A moment hierarchy for spins 5/2 on a cuboctahedron with capped squares

All 18 sites have spin s = 5/2. H = Σ J Sᵢ·Sⱼ over 48 bonds:
J = 1 on the path 1–2–…–18, 1–6, 1–13, 1–17, 2–4, 2–6, 2–16, 2–17, 3–9, 3–16, 4–6, 4–8, 4–9, 5–7, 5–8, 6–13, 7–11, 7–12, 7–13, 8–10, 8–11, 9–15, 9–16, 10–15, 11–14, 11–15, 12–14, 13–17, 14–17, 14–18, 15–18, 16–18
It has 1.0×10¹⁴ states and 48 site symmetries. Enclose its ground-state energy E₀.

Bounds are rounded outwards (lower ones down, upper ones up). Gaps and percentages come from the printed bounds.

Luttinger–Tisza. As a matrix, J + diag(μ) ⪰ 0 for μ = 2 on {1,3,5,10,12,18} and 3 on {2,4,6,7,8,9,11,13…17}. Then H + ½Σ μSᵢ² is a sum of squares, and E₀ ≥ −½Σ μ s(s+1) = −½(6×2×8.75 + 12×3×8.75) ≥ −210.00. With s² instead, unentangled states have ⟨H⟩ ≥ −150.00.

Or split H into solvable pieces and their symmetry images, and add up the minima. S(A) sums the spins on the sites A:
  0.25 S(1,2,6)² ≥ 0.25×(1/2)×(3/2) = 0.1875 [24 images]
  0.25 S(2,4,6)² ≥ 0.25×(1/2)×(3/2) = 0.1875 [8 images]
Pairs in several pieces get their full J: 2×0.5 = 1 on 1–2, 2–4 (and pairs equivalent by symmetry). Subtract the squares' s(s+1) terms, 24×8.75 = 210. So E₀ ≥ 24×0.1875 + 8×0.1875 − 210 = −204. Luttinger–Tisza's optimum would make 0.25 S(1,2,6)² ≈ 0.00, below its minimum.

From above, couple spins of sizes a and b to c (a ⊗ b → c), step by step. In a coupled state Sᵢ acts as gᵢS(A) (projection theorem), with g = 1 at first. Joining A to B adds the energy K times the product S(A)·S(B), where K = Σ J gᵢgⱼ over the bonds between them:
  Align S(1,4,7,10,14,16) to 15: g = 1/6.
  Align S(2,5,9,11,13,18) to 15: g = 1/6.
  Align S(3,6,8,12,15,17) to 15: g = 1/6.
  S(1,4,7,10,14,16) with S(2,5,9,11,13,18), 15 ⊗ 15 → 18: product (342 − 240 − 240)/2 = −69, K = 16×1×(1/6)×(1/6) = 4/9, energy −92/3; g scales by 1/2 and 1/2.
  S(1,2,4,5,7,9,10,11,13,14,16,18) with S(3,6,8,12,15,17), 18 ⊗ 15 → 3: product (12 − 342 − 240)/2 = −285, K = 32×1×(1/12)×(1/6) = 4/9, energy −380/3.
So E₀ ≤ −92/3 − 380/3 = −472/3, with S = 3.

Matrix-product states of spin 0 keeping 10, 30, 100 and 300 multiplets (120 s) certify E₀ ≤ −151.12, −162.59, −166.05 and −166.82. From below, minimize ⟨H⟩ over moments that obey ⟨O†O⟩ ≥ 0 for O in a growing span of operators, and two commutator conditions that any ground state meets. Quadratics are Sᵢ·Sⱼ, Sᵢ×Sⱼ and the symmetric traceless tensors SᵢᵃSⱼᵇ (also with i = j). Gaps are relative to the best trial energy, −166.82:
  the identity and the 18 spins, which is Luttinger–Tisza with the best μ (9 moments, <0.1 s): E₀ ≥ −210.00, gap 26%
  + quadratics on the 48 bonds (122 moments, 0.2 s): E₀ ≥ −172.27, gap 3.3%
  + quadratics on 120 pairs within distance 2 (324 moments, 0.6 s): E₀ ≥ −169.07, gap 1.3%
  + quadratics on all 153 pairs (339 moments, 0.9 s): E₀ ≥ −168.77, gap 1.2%
  + ⟨[H, Sᵢ·Sⱼ×Sₖ]⟩ = 0 (339 moments, 0.7 s): E₀ ≥ −168.75, gap 1.2%
  + ⟨[O†, [H, O]]⟩ ≥ 0 (339 moments, 3 s): E₀ ≥ −168.54, gap 1.0%
  + Sᵢ(Sⱼ·Sₖ) and Sᵢ·Sⱼ×Sₖ on connected sites (3348 moments, 40 s): E₀ ≥ −167.24, gap 0.25%
So −9.292 ≤ E₀/18 ≤ −9.267. Entanglement gains at least −150 + 166.82 = 16.82, and the enclosure's width, 0.42, is 2.5% of that.

The quadratics gain 41.23 in reaching −168.77. That bound falls to −173.00 (10% of the gain lost) without Sᵢ·Sⱼ, falls to −200.89 (78% of the gain lost) without Sᵢ×Sⱼ and barely changes without the tensors.

Uncertified mean ⟨Sᵢ·Sⱼ⟩ in the last relaxation (trial state in brackets), for 147 of the 153 pairs:
  distance 1: −3.57 (−3.56) on 24 pairs like 1–2, −3.40 (−3.39) on 24 pairs like 2–4
  distance 2: −2.98 (−3.00) on 12 pairs like 1–3, 5.88 (5.89) on 24 pairs like 1–4, −2.81 (−2.85) on 24 pairs like 2–7, 5.90 (5.92) on 12 pairs like 2–9
  distance 3: −2.95 (−2.96) on 24 pairs like 1–8
  distance 4: 5.73 (5.74) on 3 pairs like 1–10
The pieces' gap of 22% arises as the trial state's unrounded correlations give 0.25 S(1,2,6)² ≈ 1.3 against 0.1875 and 0.25 S(2,4,6)² ≈ 1.5 against 0.1875.

With ⟨H⟩ at most the trial energy, quadratics and commutators certify that in any ground state ⟨Sᵢ·Sⱼ⟩, averaged over the 24 pairs like 2–4, is in [−3.53, −3.19], out of [−8.75, 6.25]. Likewise S(S+1) ≤ 10.9, so the total spin is at most 2.